Intermediate Hamiltonians for a rounded exponential well

In the continuum in three dimensions, H = −∇² + V(r) (ħ = 1, mass ½), with V(r) = −60(1 + r)e^(−r). Bound the lowest level E with ℓ = 0 and with ℓ = 1, by splitting off a solvable Coulomb Hamiltonian H₀ and projecting the rest on N functions. Errors, in brackets, are relative to the binding energy.

Bounds are rounded outwards (lower ones down, upper ones up), and the Sturmians' κ and Z in the safe direction. Errors come from the printed numbers.

Write H = H₀ + W with W > 0. By Cauchy–Schwarz, W ≥ Σ|i⟩(B⁻¹)ᵢⱼ⟨j| for any N functions, where Bᵢⱼ = ⟨i|1/W|j⟩. Bazley takes H₀'s lowest eigenstates, so the levels are bounded below by those of an N×N matrix, but capped at the first level of H₀ that is left out. Ritz's upper bound uses ⟨i|W|j⟩ in place of B⁻¹. Integrals and eigenvalues are enclosed in interval arithmetic, and errors are measured from the middle of a validated node count's interval. The tables give that matrix's lowest eigenvalue, the cap, and the resulting bounds.

For ℓ = 0, −47.0221887 < E < −47.0221885, and the next level is between −33.702 and −33.701. The base potential −54/r leaves W = 54/r − 60(1 + r)e^(−r). H₀'s levels begin −729, −729/4 and −81, and its first two reduced radial functions are r e^(−27r) and (1 − 27r/2)r e^(−27r/2). In the first, ⟨1/W⟩ ≈ 0.0011229059, whose inverse 890.547 replaces ⟨W⟩ = 2558727306/1830125 ≈ 1398.12. For N = 2, with normalized functions, B ≈ [[0.001122906, −0.0004873161], [−0.0004873161, 0.005795679]] and B⁻¹ ≈ [[924.273, 77.7153], [77.7153, 179.077]].
N | matrix's lowest | cap | lower | Ritz | lower, next level
1 | 161.5 | −729/4 | −183 (289%) | 670 (1520%) | −183 (443%)
2 | −29.99 | −81 | −81.0 (72%) | −13.0 (72%) | −81.0 (140%)
3 | −47.375 | −729/16 | −47.38 (0.76%) | −44.3 (5.8%) | −45.6 (35%)
4 | −47.164 | −29.16 | −47.17 (0.31%) | −46.938 (0.18%) | −35.6 (5.6%)
6 | −47.149 | −729/49 | −47.15 (0.27%) | −46.945 (0.16%) | −34.06 (1.1%)
The cap sets the lower bound on E at N = 1 and 2.

The deeper base −96/r, tuned for N = 6, has the levels −2304, −576 and −256. In its lowest state, ⟨1/W⟩ ≈ 0.0003342707, whose inverse 2991.59 replaces ⟨W⟩ ≈ 4548.04. For N = 2, with normalized functions, B ≈ [[0.0003342707, −0.0001302026], [−0.0001302026, 0.001432463]] and B⁻¹ ≈ [[3101.39, 281.898], [281.898, 723.721]].
N | matrix's lowest | cap | lower | Ritz | lower, next level
1 | 687.6 | −576 | −576 (1120%) | 2245 (4870%) | −576 (1610%)
2 | 42.46 | −256 | −256 (444%) | 85 (281%) | −256 (660%)
3 | −30.50 | −144 | −144.0 (206%) | −22.9 (51%) | −144 (327%)
4 | −44.81 | −92.16 | −92.2 (96%) | −43.1 (8.3%) | −92.2 (174%)
6 | −47.0884 | −2304/49 | −47.089 (0.14%) | −46.978 (0.094%) | −47.1 (40%)
The cap sets the lower bound on E at N = 1, 2, 3 and 4.

Bound Coulomb states are not complete, but the Sturmians Sₙ, which are r e^(−κr) times Laguerre polynomials orthonormal in the weight 1/r, are. With a base −Z/r, they make H₀ + κ² diagonal, with entries 2κ(n + 1) − Z for n = 0, 1, …. Projecting W on Sₙ/r then proves E ≥ −κ² if that diagonal plus B⁻¹ is positive, and no omitted entry is negative. Any Z ≥ 51 keeps W positive, and Z is taken about as large as the omitted entries allow. The Ritz column uses its own κ, at which −κ² is its result. For N = 1, κ = 13.5 and Z = 54 give the entries −27 and 0, and B⁻¹ ≈ 49.3769 lifts the first to 22. For N = 2, κ = 9 and Z = 54 give the entries −36, −18 and 0. Then B ≈ [[0.02130734, −0.002398212], [−0.002398212, 0.02542782]], and the sum [[11.4357, 4.47388], [4.47388, 21.7490]] has determinant 230.
N | κ | Z | lower | Sturmian Ritz | time
1 | 13.5 | 54 | −183 (289%) | −28.8 (39%) | 0.1 s
2 | 9 | 54 | −81.0 (72%) | −42.1 (10%) | 0.3 s
3 | 6.8608 | 54.8 | −47.071 (0.10%) | −46.15 (1.9%) | 0.5 s
4 | 6.85738 | 68 | −47.0237 (0.0032%) | −46.969 (0.11%) | 0.6 s
6 | 6.8572728 | 96 | −47.0221903 (3.6×10⁻⁶%) | −47.02180 (0.00083%) | 0.9 s
From below, three Sturmians beat the best result with six bound states.

For ℓ = 1, −39.5531863 < E < −39.5531862, and the next level is between −27.9147 and −27.9146. With the base −54/r, H₀'s levels begin −729/4, −81 and −729/16, and its first two reduced radial functions are r²e^(−27r/2) and (1 − 9r/2)r²e^(−9r). In the first, ⟨1/W⟩ ≈ 0.00458384, whose inverse 218.158 replaces ⟨W⟩ ≈ 305.543. For N = 2, with normalized functions, B ≈ [[0.004583840, −0.002488683], [−0.002488683, 0.01953204]] and B⁻¹ ≈ [[234.371, 29.8625], [29.8625, 55.0029]].
N | matrix's lowest | cap | lower | Ritz | lower, next level
1 | 35.91 | −81 | −81.0 (105%) | 124 (414%) | −81.0 (190%)
2 | −36.10 | −729/16 | −45.6 (15%) | −26.5 (33%) | −45.6 (63%)
3 | −39.8804 | −29.16 | −39.89 (0.85%) | −39.34 (0.54%) | −29.2 (4.6%)
4 | −39.663 | −81/4 | −39.67 (0.30%) | −39.514 (0.099%) | −27.984 (0.25%)
6 | −39.5801 | −729/64 | −39.581 (0.070%) | −39.5450 (0.021%) | −27.964 (0.18%)
The cap sets the lower bound on E at N = 1 and 2.

The deeper base −100/r, tuned for N = 6, has the levels −625, −2500/9 and −625/4. In its lowest state, ⟨1/W⟩ ≈ 0.00107780, whose inverse 927.816 replaces ⟨W⟩ ≈ 1190.33. For N = 2, with normalized functions, B ≈ [[0.00107780, −0.000423649], [−0.000423649, 0.00300552]] and B⁻¹ ≈ [[982.237, 138.453], [138.453, 352.237]].
N | matrix's lowest | cap | lower | Ritz | lower, next level
1 | 302.8 | −2500/9 | −278 (603%) | 566 (1530%) | −278 (896%)
2 | 17.96 | −625/4 | −157 (297%) | 40.2 (202%) | −157 (462%)
3 | −28.50 | −100 | −100.0 (153%) | −23.4 (41%) | −100.0 (258%)
4 | −38.41 | −625/9 | −69.5 (76%) | −37.4 (5.4%) | −69.5 (149%)
6 | −39.553381 | −625/16 | −39.55339 (0.00052%) | −39.55237 (0.0021%) | −39.1 (40%)
The cap sets the lower bound on E at N = 1, 2, 3 and 4.

With Sturmians, the entries are 2κ(n + 2) − Z. For N = 1, κ = 9 and Z = 54 give the entries −18 and 0, and B⁻¹ ≈ 40.0932 lifts the first to 22. For N = 2, κ = 6.75 and Z = 54 give the entries −27, −13.5 and 0. Then B ≈ [[0.0283161, −0.00767397], [−0.00767397, 0.0401239]], and the sum [[10.2462, 7.12358], [7.12358, 12.7852]] has determinant 80.
N | κ | Z | lower | Sturmian Ritz | time
1 | 9 | 54 | −81.0 (105%) | −27.2 (31%) | 0.1 s
2 | 6.75 | 54 | −45.6 (15%) | −36.4 (8.0%) | 0.3 s
3 | 6.28955 | 62.8 | −39.5585 (0.013%) | −39.21 (0.87%) | 0.3 s
4 | 6.289231 | 75 | −39.5545 (0.0033%) | −39.5496 (0.0091%) | 0.6 s
6 | 6.2891331 | 100 | −39.5531952 (0.000023%) | −39.553132 (0.00014%) | 0.9 s
From below, six Sturmians beat the best result with six bound states.